Two qubits with antisymmetric exchange, and two modes with anisotropic and bond coupling

With Pauli matrices X, Y, Z and untruncated oscillators a and b, in units of a's quantum,
H = 0.25Z₁ + 0.5Z₂ + X₁Z₂ − Z₁X₂ + a†a + 2b†b + [(0.4(X₁ + X₂) + 0.2i(Y₁ + Y₂))a† + h.c.] + 0.2(X₁Z₂ − Z₁X₂)(b + b†).
Bound the ground energy E from below, by sums of squares and by constraints on the ground state's moments.

Bounds are rounded outwards (lower ones down, upper ones up). Gaps and percentages come from the printed numbers, unless stated otherwise.

H is real. A Ritz state with up to 8 quanta gives E ≤ −2.37828930, which is S ≈ 0.229 below the uncoupled level at −2.149. Dropping the squares A†A with A = 0.4(X₁ + X₂) + 0.2i(Y₁ + Y₂) + a and 2A†A with A = 0.1(X₁Z₂ − Z₁X₂) + b leaves −0.44 + 0.41Z₁ + 0.66Z₂ − 0.32X₁X₂ + X₁Z₂ − Z₁X₂ − 0.04Y₁Y₂, so E ≥ −2.7095, a gap of 1.4 S.

Any other squares A†A may be dropped too, if what remains acts on the qubits alone. Letting A combine a, a†, b, b† and qubit operators of the same symmetry gives −2.3840, closing 98% of that gap. Further terms in A, the best pair first, with the runners-up in brackets:
Z₁a and Z₁a†: −2.3818, 99% closed (in their place, the pair with Z₁X₂a would reach about −2.3818 and that with X₂a −2.3818).
iY₁X₂a and iY₁X₂a†: −2.3801, 99% closed (in their place, the pair with Z₂a would reach about −2.3801 and that with iY₁Z₂a −2.3802).

Pruned and rounded, such a certificate is H = R + Σ Qᵢⱼvᵢ†vⱼ, with Q positive semidefinite and given by its lower triangle:
v = (X₁, iY₁, X₂, iY₂, iX₁Y₂, X₁Z₂, iY₁X₂, Z₁X₂, a, a†, b),
Q = [0.36; −0.189, 0.155; 0.37, −0.212, 0.412; −0.217, 0.17, −0.241, 0.189; −0.232, 0.136, −0.261, 0.154, 0.167; 0.133, −0.116, 0.145, −0.127, −0.093, 0.11; 0.242, −0.135, 0.248, −0.153, −0.155, 0.097, 0.166; 0.075, −0.069, 0.09, −0.075, −0.058, 0.032, 0.054, 0.053; 0.226, 0.077, 0.208, 0.063, −0.122, −0.09, 0.121, −0.054, 0.896; 0.174, −0.123, 0.192, −0.137, −0.122, 0.09, 0.121, 0.054, 0, 0.104; 0, 0, 0, 0, 0, 0.2, 0, −0.2, 0, 0, 2].
Expanding reproduces H's terms with oscillators, for example:
X₁a: 0.226 + 0.174 = 0.4
iY₁a: −0.077 − 0.123 = −0.2
X₂a: 0.208 + 0.192 = 0.4
iY₂a: −0.063 − 0.137 = −0.2
X₁Z₂b: 0.2
Z₁X₂b: −0.2
a†a: 0.896 + 0.104 = 1
b†b: 2
iX₁Y₂a: 0.122 − 0.122 = 0
X₁Z₂a: −0.09 + 0.09 = 0
What remains is R = −1.716 − 0.416X₁ − 0.308Z₁ + 0.456X₂ − 0.248Z₂ − 0.348X₁X₂ + 0.478X₁Z₂ − 0.404Y₁Y₂ − 0.516Z₁X₂ − 0.072Z₁Z₂, whose lowest eigenvalue gives E ≥ −2.4. This short version closes 93% of the first gap.

Allowing every A that is linear in the oscillators is the same as minimizing ⟨H⟩ over moments of degree 2 with all ⟨A†A⟩ ≥ 0, and gives −2.378304. An eigenstate also has ⟨[H, O]⟩ = 0, which that optimum violates. For example, with shares from unrounded bounds:
[H, Z₁X₂a] = −0.4Z₁ − 0.2(X₁X₂ − Z₁Z₂) − 0.4iY₁X₂ − Z₁X₂a + iZ₁Y₂a + 0.4(X₁X₂a² − X₁X₂a†a − Z₁Z₂a² + Z₁Z₂a†a) − 0.8i(Y₁X₂a² + Y₁X₂a†a) has the mean 2.0e-4. Imposed alone, it closes under 1% of what is left.
[H, X₂a] = −0.4 + 0.2Z₂ − 0.4X₁X₂ − 0.2iY₁X₂ − X₂a + iY₂a + 2iX₁Y₂a − 0.4(Z₂a² − Z₂a†a) + 0.4i(X₁Y₂ab + X₁Y₂b†a) has the mean 2.3e-4. Imposed alone, it closes under 1% of what is left.
[H, iZ₁Y₂a] = 0.2Z₁ − 0.2iX₁Y₂ + 0.4(Y₁Y₂ − Z₁Z₂) + 2Z₂a + Z₁X₂a − iZ₁Y₂a + 0.4(Z₂ab + Z₂b†a) + 0.4i(X₁Y₂a² − X₁Y₂a†a) + 0.8(Y₁Y₂a² + Y₁Y₂a†a − Z₁Z₂a² − Z₁Z₂a†a) has the mean 2.4e-4. Imposed alone, it closes under 1% of what is left.
A ground state has ⟨O†[H, O]⟩ ≥ 0 as well, since O cannot lower its energy. The cases that limit the fourth moments are
O = a²: ⟨0.8(X₁a†²a + X₂a†²a) + 0.4i(Y₁a†²a + Y₂a†²a) + 2a†²a²⟩ ≤ 0.
O = ab: ⟨0.4(X₁a†b†b + X₂a†b†b) + 0.2i(Y₁a†b†b + Y₂a†b†b) + 0.2(X₁Z₂a†b†a − Z₁X₂a†b†a) + 3a†b†ab⟩ ≤ 0.
O = b²: ⟨0.4(X₁Z₂b†²b − Z₁X₂b†²b) + 4b†²b²⟩ ≤ 0.

In the table O runs over the products whose commutator fits the degree, and ⟨Oᵢ†[H, Oⱼ]⟩ is a positive matrix.
constraints | moments | lower bound | gap/S | time
degree 2: squares | 125 | −2.378304 | 6.4e-5 | 30 ms
and [H, O] | 125 | −2.3782967 | 3.2e-5 | 40 ms
and O†[H, O] | 125 | −2.3782967 | 3.2e-5 | 70 ms
degree 4: squares alone | 571 | −2.378304 | 6.4e-5 | 0.5 s
and O†[H, O] for O = a², ab, b² | 571 | −2.3782911 | 7.9e-6 | 0.7 s
and [H, O] | 571 | −2.37828960 | 1.3e-6 | 1 s
and O†[H, O] | 571 | −2.37828931* | 4.4e-8 | 3 s
*Proved, but the solver was too inaccurate to tell whether these constraints give more.
Squares of degree 4 alone gain nothing, as their quartic terms cannot cancel. The solver's residuals are bounded with the ground state's ‖aᵏψ‖ ≤ 1.2ᵏ and ‖bᵏψ‖ ≤ 0.2ᵏ, which follow from taking those powers for O. Maximizing ⟨H⟩ under the last row's constraints gives E ≤ −2.3782892 with no trial state.

With ⟨H⟩ held below the Ritz bound, the sixth row encloses these moments of the equal mixture of ground states:
moment | first row's optimum (uncertified) | proved
⟨Z₁⟩ | −0.222 | [−0.2216, −0.2215]
⟨Z₂⟩ | −0.480 | [−0.4800, −0.4799]
⟨X₁Z₂⟩ | −0.913 | [−0.9131, −0.9130]
⟨Z₁X₂⟩ | 0.822 | [0.8222, 0.8224]
⟨X₁a⟩ | −0.212 | [−0.2121, −0.2120]
⟨iY₁a⟩ | 0.058 | [0.0574, 0.0575]
⟨X₂a⟩ | −0.176 | [−0.1760, −0.1759]
⟨iY₂a⟩ | 0.064 | [0.0636, 0.0637]
⟨X₁Z₂b⟩ | −0.166 | [−0.1663, −0.1662]